The mixture A₂B in a one-dimensional trap, with Gaussian forces

Two bosons A of mass 1 and one particle B of mass 1 move in ℝ, each with p²/2m + ½mx² (ħ = ω = 1). A pair at distance r has V = 0.5 exp(−r²/4) for AA and V = −0.5 exp(−r²/4) for AB. E is the ground-state energy.

Bounds, including those on the pairs' levels, are rounded outwards (lower ones down, upper ones up). The gap and percentages come from the printed numbers.

The total mass is 2 + 1 = 3. Post's identity makes H − 1/2 a sum of pair terms ½wp² + ½kr² + V, with k = mm′/3 and w = (m + m′)²/(3mm′). Bazley's projection certifies their levels.
pair | number | k | w | √(wk) | first order | level ≥
AA | 1 | 1/3 | 4/3 | 0.66667 | 0.3333 + 0.4082 | 0.7332
AB | 2 | 1/3 | 4/3 | 0.66667 | 0.3333 − 0.4082 | −0.0814
So E ≥ 0.5 + 0.7332 − 2 × 0.0814 = 1.0704.

The internal kinetic energy of A₂ can be reshared, since any normalized mix of pᵢ − P/N, pⱼ − P′/N′ and two species' relative momentum is conjugate to r, with P and P′ their total momenta. A share s from N bosons of total mass M gives like pairs w = 4s/M, and n unlike pairs √w = Σ√(s(N − 1)²/Mn) + √((M + M′)²/3MM′n). A gives 0.46 (was 2/3) to AA and 0.54 (was 1/3) to AB (0.19 s to optimize).
pair | w, rounded down | √(wk) | first order | level ≥
AA | 0.46 × 2 ≥ 0.92000 | 0.5538 | 0.2769 + 0.4203 | 0.6888
AB | [√(0.54 × 1/4) + √(3/4)]² ≥ 1.5213 | 0.7121 | 0.3561 − 0.4037 | −0.0542
Now E ≥ 0.5 + 0.6888 − 2 × 0.0542 = 1.0804.

From above take exp(−½Σar²), with a = 0.27 for AA and 0.4 for AB. A pair has ⟨r²⟩ = (1/2)R and ⟨exp(−r²/4)⟩ = (1 + R/4)^(−1/2), where R is its resistance in a network of conductances a. Modes within A have stiffness 2 × 0.27 + 1 × 0.4 = 0.94. Energies are rounded up.
pair | R | (1/4)a(1/m + 1/m′) | (1/4)kR | ⟨V⟩ | all such pairs
AA | 2/0.94 ≈ 2.1277 | 0.13500 | 0.17731 | 0.40398 | 0.71629
AB | (1/2)/0.94 + 1/0.8000 ≈ 1.782 | 0.20000 | 0.14850 | −0.41587 | −0.13474
With the centre of mass, E ≤ 1.0816.

So 1.0804 ≤ E ≤ 1.0816. The gap 0.0012 is 0.097% of the trial state's Σ|⟨V⟩| = 1.24, and resharing closed 89% of Post's. Gaussians of the unrounded widths overshoot the reshared levels by totals of 0.0006 for AA and 0.0005 for AB, leaving 0.0001 for the trial state's extra kinetic energy and rounding. Attraction wins, as E is below the free 1.5.

Changing only AB gives:
V for AB | A's share to AB | Post | reshared | upper
0.5 exp(−r²/4) | 0.33 | 2.699 | 2.699 | 2.702
−0.25 exp(−r²/4) | 0.5 | 1.488 | 1.494 | 1.495
−exp(−r²/4) | 0.62 | 0.220 | 0.240 | 0.243